A moment hierarchy for spins 1/2 on a polyhedron of 8 triangles and 12 pentagons

All 24 sites have spin s = 1/2. H = Σ J Sᵢ·Sⱼ over 42 bonds:
J = 1 on the path 1–2–…–24, 1–22, 1–24, 2–20, 3–9, 4–7, 5–7, 5–20, 6–18, 8–10, 8–17, 9–24, 10–14, 11–23, 12–21, 13–15, 14–16, 15–19, 19–21, 22–24
It has 1.7×10⁷ states and 6 site symmetries. Enclose its ground-state energy E₀.

Bounds are rounded outwards (lower ones down, upper ones up). Gaps and percentages come from the printed bounds.

Luttinger–Tisza. As a matrix, J + diag(μ) ⪰ 0 for μ = 2.22 on {1,4,6,13,16,23}, 2.51 on {2,3,11,12,17,18}, 2.26 on {5,7,14,15,22,24} and 2.58 on {8,9,10,19,20,21}. Then H + ½Σ μSᵢ² is a sum of squares, and E₀ ≥ −½Σ μ s(s+1) = −½(6×2.22×0.75 + 6×2.51×0.75 + 6×2.26×0.75 + 6×2.58×0.75) ≥ −21.533. With s² instead, unentangled states have ⟨H⟩ ≥ −7.178.

Or split H into solvable pieces and their symmetry images, and add up the minima. S(A) sums the spins on the sites A:
  0.5 S₅·S(4,6,7,20) ≥ −0.5×(1/2)×(2 + 1) = −0.75 [6 images]
  0.5 S₈·S(7,9,10,17) ≥ −0.5×(1/2)×(2 + 1) = −0.75 [6 images]
  0.5 S₁·S(2,22,24) ≥ −0.5×(1/2)×(3/2 + 1) = −0.625 [6 images]
  0.5 S₂·S(1,3,20) ≥ −0.5×(1/2)×(3/2 + 1) = −0.625 [6 images]
Pairs in several pieces get their full J: 2×0.5 = 1 on 1–2, 1–22, 1–24, 2–3, 2–20, 5–7, 5–20, 8–9 (and pairs equivalent by symmetry). So E₀ ≥ −6×0.75 − 6×0.75 − 6×0.625 − 6×0.625 = −16.5. Luttinger–Tisza's optimum would make 0.5 S₂·S(1,3,20) ≈ −0.94, below its minimum.

Singlets on 1–24, 2–20, 3–9, 4–7, 5–6, 8–17, 10–14, 11–23, 12–13, 15–16, 18–19, 21–22 give E₀ ≤ −12×0.75 = −9.

Matrix-product states of spin 0 keeping 10, 30, 100 and 300 multiplets (7 s) certify E₀ ≤ −11.415, −11.660, −11.748 and −11.752. From below, minimize ⟨H⟩ over moments that obey ⟨O†O⟩ ≥ 0 for O in a growing span of operators, and two commutator conditions that any ground state meets. Quadratics are Sᵢ·Sⱼ, Sᵢ×Sⱼ and the symmetric traceless tensors SᵢᵃSⱼᵇ. Gaps are relative to the best trial energy, −11.752:
  the identity and the 24 spins, which is Luttinger–Tisza with the best μ (52 moments, <0.1 s): E₀ ≥ −21.522, gap 83%
  + quadratics on the 42 bonds (457 moments, 0.2 s): E₀ ≥ −13.361, gap 14%
  + ⟨[H, Sᵢ·Sⱼ×Sₖ]⟩ = 0 on connected sites, where it needs no new moments (457 moments, 0.1 s): E₀ ≥ −13.360, gap 14%
  + ⟨[O†, [H, O]]⟩ ≥ 0 on bonds (469 moments, 0.2 s): E₀ ≥ −13.063, gap 11%
So −0.5443 ≤ E₀/24 ≤ −0.4896. Entanglement gains at least −7.178 + 11.752 = 4.574, and the enclosure's width, 1.311, is 29% of that.

The quadratics gain 8.161 in reaching −13.361. That bound barely changes without Sᵢ·Sⱼ, falls to −15.043 (21% of the gain lost) without Sᵢ×Sⱼ and barely changes without the tensors.

Uncertified mean ⟨Sᵢ·Sⱼ⟩ in the last relaxation (trial state in brackets), for 51 of the 276 pairs:
  distance 1: −0.400 (−0.475) on 6 pairs like 1–2, −0.331 (−0.253) on 6 pairs like 1–22, −0.319 (−0.213) on 6 pairs like 1–24, −0.342 (−0.247) on 3 pairs like 2–3, −0.356 (−0.264) on 6 pairs like 2–20, −0.019 (−0.111) on 3 pairs like 5–7, −0.383 (−0.386) on 6 pairs like 5–20
  distance 2: 0.113 (0.110) on 6 pairs like 1–3
  distance 3: −0.092 (−0.093) on 3 pairs like 1–4
  distance 4: −0.078 (−0.038) on 6 pairs like 1–6
The pieces' gap of 40% arises as the trial state's unrounded correlations give 0.5 S₅·S(4,6,7,20) ≈ −0.48 against −0.75, 0.5 S₈·S(7,9,10,17) ≈ −0.51 against −0.75, 0.5 S₁·S(2,22,24) ≈ −0.47 against −0.625 and 0.5 S₂·S(1,3,20) ≈ −0.49 against −0.625.

With ⟨H⟩ at most the trial energy, quadratics and commutators certify that in any ground state ⟨Sᵢ·Sⱼ⟩, averaged over the 3 pairs like 5–7, is in [−0.583, 0.25], which leaves its sign open. Likewise S(S+1) ≤ 25.8, so the total spin is at most 4.